Closed-form bounds for a C₁₄H₁₂ non-Kekulé diradical with two hexagons in the Hubbard model

The molecule is C₁₄H₁₂, with the SMILES [CH2]C(=C)c1ccc2ccccc2c1[CH2]. Its 14 carbons, numbered in that order, have one π orbital each, and the 15 bonds are 1–2–3, 4–5–…–14, 2–4, 4–13 and 7–12. The Hamiltonian is H = −t Σ hᵢⱼ + U Σ nᵢ↑nᵢ↓, where hᵢⱼ = Σσ (c†ᵢσ cⱼσ + h.c.) hops along a bond. Here t = 1 and U = 4, so energies are in units of t.

We bracket E₀, the lowest energy of this finite lattice model with 14 π electrons, from the bond graph and its spectrum. Working figures are rounded, while bounds come from interval arithmetic.

Bounds are rounded outwards (lower ones down, upper ones up), and working figures to the nearest. Gaps and percentages come from the printed bounds, and a percentage after “at least” is rounded down.

The graph is bipartite, with the eight atoms 1, 3, 4, 6, 8, 10, 12 and 14 on one sublattice and six on the other, so by Lieb's theorem the ground state has spin 1. Its adjacency matrix A has two zero eigenvalues, and the others are ±x, where y = x² solves y⁶ − 15y⁵ + 84y⁴ − 224y³ + 299y² − 188y + 44 = 0. So x = 2.4136, 1.9355, 1.4142 (twice), 0.8904 and 0.7974. Dropping the repulsion gives E₀ ≥ −2Σx ≥ −17.731.

Langer and Mattis's bound splits H − 14 by spin, into two copies of Tσ + Σsᵢ(nᵢσ − ½), where Tσ is one spin's hopping and sᵢ = 2nᵢ,−σ − 1 = ±1 is conserved. With s the diagonal matrix of those signs, each is at least −½tr√(A² + 1 − (As + sA)). Changing sign on one sublattice reverses only the last term, so by concavity it can be dropped:
E₀ ≥ 14 − tr√(A² + 1) ≈ 14 − 2(2.6126 + 2.1786 + 2×1.7320 + 1.3390 + 1.2790) − 2×1 = −9.7464, and the certified bound is E₀ ≥ −9.747.

Counting closed walks avoids the eigenvalues. From tr A² = 30, Jensen's inequality gives E₀ ≥ 14 − 14√(15/7 + 1) ≥ −10.820. The graph has 15 bonds, 21 two-bond paths, 28 three-bond paths, five three-armed stars and two 6-cycles, so tr A⁴ = 2×15 + 4×21 = 114 and tr A⁶ = 2×15 + 12×21 + 6×28 + 12×5 + 12×2 = 534. The Gauss rule with these moments of y = x² has nodes at the roots of 29y² − 169y + 126, 0.8778 and 4.9498, with weights 9.6505 and 4.3495. It can only overestimate √(y + 1), whose fourth derivative is negative, so E₀ ≥ −9.834, which recovers 92% of the 1.073 that Jensen lost.

For upper bounds, let the two spins fill the negative levels of −A with opposite staggered potentials ±Δ. At Δ = 1.5, with ω = √(x² + Δ²), each eigenvalue ±x contributes −x²/ω to the hopping energy and Δ/ω to the total staggered moment.

x | eigenvalues | ω | x²/ω | Δ/ω
2.4136 | 2 | 2.8417 | 2.0500 | 0.5279
1.9355 | 2 | 2.4487 | 1.5299 | 0.6126
1.4142 | 4 | 2.0615 | 0.9701 | 0.7276
0.8904 | 2 | 1.7444 | 0.4545 | 0.8599
0.7974 | 2 | 1.6988 | 0.3743 | 0.8830
0.0000 | 2 | 1.5000 | 0.0000 | 1.0000

The hopping energy is −12.6978, and the moment per atom is m = 0.76266. Each atom's double occupancy is (1 − mᵢ²)/4, and uneven moments only lower the total, so this spin-density wave's repulsion is at most 14(1 − m²) ≈ 5.8569, and E₀ ≤ −6.840. A self-consistent unrestricted determinant reaches −6.910, with |n↑ − n↓| = 0.89 (1, 3), 0.88 (14), 0.77 (6, 8), 0.76 (5, 9, 10, 11), 0.69 (4), 0.68 (2, 12, 13) and 0.67 (7) on the atoms in brackets.

A product of singlets puts the six-electron ground state on the hexagon {4, 5, 6, 7, 12, 13} (at most −3.6687) and the two-electron one on 2–3, 8–9 and 10–11 (2 − √8 = −0.8284 each), and leaves one electron on each of atoms 1 and 14. The other six bonds average to zero, so E₀ ≤ −6.153.

With the unrestricted determinant, −9.747 ≤ E₀ ≤ −6.910, a gap of 41% of that state's binding energy from separate atoms. A matrix-product state of bond dimension 200 reaches −8.318, so at least 49% of that gap is on the upper side. Redoing the closed-form constructions at other U gives:

U | E₀ ≥ | ≤ spin-density wave | ≤ product of singlets | gap to the best of these
0.5 | −16.305 | −16.023 | −12.571 | 1.8%
1 | −15.022 | −14.337 | −11.285 | 4.8%
2 | −12.853 | −11.141 | −9.117 | 15%
8 | −6.319 | −3.656 | −3.464 | 73%
16 | −3.555 | −1.862 | −1.798 | 91%